Delsarte–Yudin bounds for 70 particles on the sphere S⁴ with the Riesz repulsion 1/r⁴

N = 70 classical particles lie on the unit sphere in ℝ⁵, and r is the chord between two. The energy E sums 1/r⁴ over all 2415 pairs, and E₀ is its minimum.

Bounds are rounded outwards (lower ones down, upper ones up). Gaps come from the printed bounds.

With t = x·y = 1 − r²/2, a pair has f(t) = 1/(2 − 2t)². The zonal polynomials of S⁴ are P₁ = t, P₂ = (5t² − 1)/4, P₃ = (7t³ − 3t)/4, P₄ = (21t⁴ − 14t² + 1)/8, P₅ = (33t⁵ − 30t³ + 5t)/8, P₆ = (429t⁶ − 495t⁴ + 135t² − 5)/64, P₇ = (715t⁷ − 1001t⁵ + 385t³ − 35t)/64, … By the addition theorem, each structure factor S_k = 1 + (1/35) Σ_pairs P_k(t) is a sum of squares. For h = Σ c_k P_k,
E = 2450 c₀ − 35 h(1) + Σ_pairs (f − h) + 35 Σ_(k≥1) c_k S_k,
so E₀ ≥ 2450 c₀ − 35 h(1) if h ≤ f and c₁, c₂, … ≥ 0.

Where should h touch f? The uniform moments are ⟨t^j⟩ = 0, 1/5, 0, 3/35, 0, 1/21, 0, … If S₁ to S_m vanished, a particle's 69 partners would have Σ t^j = 70⟨t^j⟩ − 1 = −1, 13, −1, 5, −1, 7/3, −1, … up to j = m. Rule m, the Gauss or Radau quadrature for these sums, puts w partners at each root t of a polynomial. As f's derivatives are nonnegative, its Hermite interpolant there is an h ≤ f. Each has c_k ≥ 0, and proves E₀ ≥ 35 Σ w f. The last column is the rule's own 1 + Σ w P_(m+1)(t), which no real configuration can make negative. All entries are calculated from the unrounded t and w.
m | polynomial | t (w) | f(t) | lower bound | S_(m+1)
1 | 69t + 1 | −0.014 (69) | 0.2429 | 586 | −16
2 | (t + 1)(17t − 3) | −1 (11.2), 3/17 (57.8) | 0.06250, 0.3686 | 770 | −17
3 | 16t² + t − 3 | −0.465 (33.17), 0.403 (35.83) | 0.1164, 0.7012 | 1014 | −6.6
4 | (t + 1)(21t² − 4t − 3) | −1 (3.18), −0.295 (38.15), 0.485 (27.67) | 0.06250, 0.1492, 0.9427 | 1118 | −6.3
5 | 35t³ + 7t² − 13t − 1 | −0.683 (14.05), −0.075 (34.85), 0.558 (20.1) | 0.08829, 0.2163, 1.278 | 1206.4 | −2.0
6 | (t + 1)(3t³ − t) | −1 (1), −0.577 (18), 0 (32), 0.577 (18) | 0.06250, 0.1005, 0.2500, 1.400 | 1227.1 | 0
The rule for m = 7 is the same. Rule 6 has S₈ = 6.1, S₉ = 0, S₁₀ = −0.75, S₁₁ = 0, S₁₂ = 2.4.

For an explicit h of degree 6, round the nodes to −1, −0.6, −0.6, 0, 0, 0.6, 0.6 (doubled where h is tangent). Calculated unrounded and shown to 4 decimals, f's divided differences are
order 0: 0.0625, 0.0977, 0.0977, 0.25, 0.25, 1.5625, 1.5625
order 1: 0.0879, 0.1221, 0.2539, 0.5, 2.1875, 7.8125
order 2: 0.0854, 0.2197, 0.4102, 2.8125, 9.375
order 3: 0.1343, 0.3174, 2.002, 10.9375
order 4: 0.1831, 1.4038, 7.4463
order 5: 0.7629, 5.0354
order 6: 2.6703
h = 0.0625 + 0.0879(t + 1) + 0.0854(t + 1)(t + 0.6) + 0.1343(t + 1)(t + 0.6)² + 0.1831(t + 1)(t + 0.6)²t + 0.7629(t + 1)(t + 0.6)²t² + 2.6703(t + 1)(t + 0.6)²t²(t − 0.6)
= 0.25 + 0.5t + 0.3644t² + 0.1892t³ + 2.5024t⁴ + 5.0354t⁵ + 2.6703t⁶
= 0.6645 + 1.78 P₁ + 2.5972 P₂ + 2.7239 P₃ + 2.1271 P₄ + 1.2207 P₅ + 0.3984 P₆.
Here f − h = (t + 1)(t + 0.6)²t²(t − 0.6)² f⁽⁷⁾(ξ)/5040 ≥ 0, h(1) = 11.512 and E₀ ≥ 1225.

Rule 6 violates S₁₀ ≥ 0. Linear programs go further, with h ≤ f proved in interval arithmetic.
degree | k > 6 held at S_k ≈ 0 | nearest shells t (w) with w ≥ 0.01, uncertified | lower bound | next S_k ≤ −0.002 (k ≤ 22) | seconds
10 | 10 | −0.287 (6.21), 0.026 (28.81), 0.58 (17.68) | 1229.1 | S₁₁ = −0.45 | 0.07
11 | 9, 10, 11 | −0.154 (10.91), 0.052 (23.18), 0.581 (17.54) | 1229.7 | S₁₅ = −0.098 | 0.07
15 | 9, 10, 11, 15 | −0.135 (12.03), 0.058 (21.79), 0.581 (17.52) | 1229.8 | – | 0.09

The best of 1000 numerical descents has, numerically, 21 kinds of site, with t from −1 to 0.655. Its verified energy gives 1229.8 ≤ E₀ ≤ 1246.2. Relative to the upper bound, the gap is 53% at degree 1, 38% at 2, 19% at 3, 10% at 4, 3.2% at 5, 1.5% at 6, 1.4% at 10, 1.3% at 11 and 1.3% at 15.

Of the remaining gap of 16.4, Σ (f − h) supplies 55.8% (all shares are uncertified, and from unrounded values). Here the trial's pairs are assigned to the relaxed optimum's nearest shell in t:
r | partners, relaxed | partners, trial | share of gap
0.915 | 17.5 | 17.74 | 46.0%
1.373 | 21.8 | 20.03 | 4.5%
1.507 | 12.0 | 12.69 | 0.2%
1.726 | 1.21 | 7.23 | 0.1%
1.788 | 15.5 | 10.23 | 1.8%
1.999 | 0.94 | 1.09 | 3.2%
The S_k supply 44.2%, with 9.4% from those that the next table leaves out. Forbidding P_k at degree 15 adds the last column to the relative gap. A 0 means zero within the solvers' tolerance.
k | c_k | relaxed S_k | trial S_k | share of gap | loss
1 | 1.73 | 0 | 4.4×10⁻⁵ | under 0.1% | 78%
2 | 2.46 | 0 | 0.0024 | 1.3% | 47%
4 | 1.92 | 0 | 0.0085 | 3.5% | 16%
5 | 1.08 | 0 | 0.024 | 5.5% | 7.6%
6 | 0.360 | 0 | 0.16 | 12.4% | 1.3%
7 | 0 | 0.35 | 0.95 | 0% | 0
8 | 0 | 5.5 | 3.8 | 0% | 0
9 | 0.0403 | 0 | 0.62 | 5.4% | 0.0089%
10 | 0.106 | 0 | 0.30 | 6.7% | 0.21%

No slack term can exceed the gap, so a ground state has every r ≥ 0.45 (by interval bounds on the last f − h; the trial's least is 0.830) and S₁ ≤ 16.4/(35c₁) ≤ 0.28, or |Σx| ≤ 4.5.